Ground-state energy of a 3:2 mixture of vortices with Z = 1 and 2 in 2 dimensions

Classical vortices of the species P and Q, with charges Z = 1 and 2, fill a plane in the proportions 3:2. The pair energy is −Z_i Z_j ln r. A rigid background of charge density −1 neutralizes them, so a formula unit takes the area 7. Bound E₀, the infimum of the energy per formula unit P₃Q₂ over all periodic arrangements, with any cell.

Bounds are rounded outwards (lower ones down, upper ones up). Gaps and other differences come from the printed bounds.

Spread each charge over a disc of radius a. That can only lower the repulsions, and the smeared system's field energy is nonnegative. Undoing the self-energy and the change in the background's attraction leaves (Z²/2)(ln a − 1/4) − πZa²/4 per particle (Onsager, Lieb and Narnhofer). With one radius for all, the best area is ΣZ²/ΣZ = 11/7, so a = 0.7072 and E₀ ≥ −6.031 (bounds use the unrounded a). It's better to let each cover just the background that it neutralizes, which gives Z²(½ ln a − 3/8):
species | a | bound per particle | number
P | 0.56419 | −0.661183 | 3
Q | 0.79788 | −1.951583 | 2
The sum is E₀ ≥ −5.88672.

Neutral crystals can coexist as thick slabs, and their energies add. The table gives Ewald energies per particle. It has the pure crystals and the best compounds tried (overall or for this composition), whose free parameters are tuned within a range.
formula | structure type | if unmixed | change | value, at most
P | triangular | – | – | −0.6605587
Q | triangular | – | – | −1.9490876
PQ₂ | double rows (b/a = 4.14) | −1.5195780 | 0.0049 | −1.5146460
P₂Q | double rows (b/a = 2.8) | −1.0900683 | 0.0040 | −1.0860565
P₂Q | centred honeycomb | −1.0900683 | 0.0043 | −1.0857253
P₄Q | squares in squares | −0.9182645 | 0.0016 | −0.9167089
The lowest combination with the right composition is 3 P + 2 Q, with E ≤ −5.87985. This state is 0.00687 above the better smearing bound. Overlaps account (from unrounded values) for 3.4% (P–P) and 9.2% (Q–Q), and field energy for the rest.

More generally, replace each pair energy by a smooth h_ij(r) that is no larger. If the matrix of Fourier transforms ĥ_ij(k) is positive semidefinite, the sum of h over all pairs and self-pairs is a sum of squares over k, so keeping k = 0 alone gives E₀ ≥ [Σ n_i n_j ∫(h_ij − v_ij)/7 − Σ n_i h_ii(0)]/2, where n = 3, 2 and v_ij is the true pair energy. A semidefinite program takes h_ij as a Gaussian-smoothed pair energy plus a polynomial in r² times a Gaussian, and interval arithmetic verifies it. Its dual is the relaxed optimum, a set of neighbour shells (uncertified, and counted only above 0.02 neighbours) that no crystal need have. The uniform discs aren't among these functions, which is why a low degree can do worse. The table has the nearest shell of each kind of pair. Gaps are relative to ΣZ² = 11, the coupling of a formula unit.
method | P around P | Q around P | Q around Q | lower bound | gap | seconds (per Gaussian width)
one radius | – | – | – | −6.031 | 1.4% | –
own radii | – | – | – | −5.88672 | 0.062% | –
degree 3 | 4.08 at 1.12 | 2.44 at 1.33 | 3.6 at 1.54 | −5.9041 | 0.22% | 0.7
degree 7 | 2.33 at 1.07 | 3.09 at 1.30 | 2.52 at 1.54 | −5.88325 | 0.031% | 0.6
degree 15 | 2.33 at 1.07 | 3.07 at 1.30 | 2.33 at 1.53 | −5.88110 | 0.011% | 1.6
degree 25 | 2.34 at 1.07 | 3.06 at 1.30 | 2.34 at 1.53 | −5.88106 | 0.011% | 3.3
So −5.88106 ≤ E₀ ≤ −5.87985. For comparison, P has 6 P around P at 1.07; Q has 6 Q around Q at 1.52.

Do the species mix? For one species with Z = 1 at density 1, the same method proves an energy ε of at least −0.6605588 per particle. By scaling, a fully separated state, whatever its crystals, has E ≥ Σ n Z²(ε + ¼ ln Z) ≥ −5.87986, and the pure crystals above give E ≤ −5.87985. No trial state here is below −5.87986, so the bounds only show that mixing saves at most 0.00121 per formula unit.